Ground-state energy of a 3:1:1 mixture of parallel dipoles with Z = 3, 4 and 8 in 2 dimensions

Classical parallel dipoles of the species P, Q and R, with moments Z = 3, 4 and 8, fill a plane in the proportions 3:1:1. The pair energy is Z_i Z_j/r³. The dipoles are normal to the plane, and there is one per unit area on average. Bound E₀, the infimum of the energy per formula unit P₃QR over all periodic arrangements, with any cell.

Bounds are rounded outwards (lower ones down, upper ones up). Gaps and other differences come from the printed bounds.

Write 1/r³ = (2/√π) ∫ √τ exp(−τr²) dτ. Each Gaussian is nonnegative and so is its transform, so it contributes at least the larger of 0 and ½[(441/5)π/τ − 107], from the mean density and ΣZ² = 107. They cross at τ = (441/535)π. Integrating gives Onsager's smearing bound, E₀ ≥ (4π/3) × 107 × (441/535)^(3/2) ≥ 335.4.

A crystal with the energy ε per particle at density 1 has ερ^(3/2) at density ρ. Coexisting crystals at equal pressure then have the mean energy ⟨ε^(2/5)⟩^(5/2), so the table gives ε^(2/5). It has the pure crystals and the best compounds tried (overall or for this composition), whose free parameters are tuned within a range.
formula | structure type | if unmixed | change | value, at most
P | triangular | – | – | 4.37421
Q | triangular | – | – | 5.50618
R | triangular | – | – | 9.58682
PR | alternating rows (b/a = 1.3) | 6.98052 | −0.0088 | 6.97169
PR | checkerboard | 6.98052 | −0.0082 | 6.97235
PQR | three-sublattice | 6.48907 | −0.012 | 6.47720
P₂R | centred honeycomb | 6.11175 | −0.019 | 6.09230
P₂R | double rows (b/a = 2) | 6.11175 | −0.018 | 6.09361
Q₂R | centred honeycomb | 6.86639 | −0.0091 | 6.85727
P₄R | squares in squares | 5.41673 | −0.015 | 5.40150
The lowest combination with the right composition is Q + (1/2) P₂R + (1/2) P₄R, with E ≤ 376.00. Here P₂R is p6mm with a = 1.936, R at (0, 0), P at (1/3, 2/3). Here P₄R is p4mm with a = 2.190, R at (0, 0), P at (0.208, 1/2).

More generally, replace each pair energy by a smooth h_ij(r) that is no larger. If the matrix of Fourier transforms ĥ_ij(k) is positive semidefinite, the sum of h over all pairs and self-pairs is a sum of squares over k, so keeping k = 0 alone gives E₀ ≥ [Σ n_i n_j ĥ_ij(0)/5 − Σ n_i h_ii(0)]/2, where n = 3, 1, 1. A semidefinite program takes h_ij as a Gaussian-smoothed pair energy plus a polynomial in r² times a Gaussian, and interval arithmetic verifies it. Its dual is the relaxed optimum, a set of neighbour shells (uncertified, and counted only above 0.02 neighbours) that no crystal need have. The table has the nearest shell of the pairs with R. Gaps are relative to the size of the upper bound.
method | R around P | R around Q | R around R | lower bound | gap | seconds (per Gaussian width)
Gaussians | – | – | – | 335.4 | 11% | –
degree 3 | 2.5 at 1.22 | – | – | 372.58 | 0.91% | 0.7
degree 7 | 2.44 at 1.16 | 2.55 at 2.02 | 6.43 at 2.15 | 374.16 | 0.49% | 1.2
degree 15 | 2.4 at 1.16 | 0.066 at 1.22 | 5.18 at 2.11 | 374.28 | 0.46% | 3.0
degree 25 | 2.4 at 1.16 | 0.043 at 1.22 | 5.13 at 2.11 | 374.29 | 0.45% | 6.9
So 374.29 ≤ E₀ ≤ 376.00. For comparison, Q has 6 Q around Q at 1.06; P₂R has 3 P around P at 1.12, 3 R around P at 1.12 and 6 R around R at 1.94; P₄R has 3 P around P at 0.90–0.91, 2 R around P at 1.19 and 4 R around R at 2.19.

Do the species mix? For one species with Z = 1 at density 1, the same method proves an energy ε of at least 4.4463725 per particle. By scaling, a fully separated state, whatever its crystals, has E ≥ 5[Σ n (Z²ε)^(2/5)/5]^(5/2) ≥ 378.24, and the pure crystals above give E ≤ 378.25. The combination above is lower, so mixing saves between 2.24 and 3.96 per formula unit.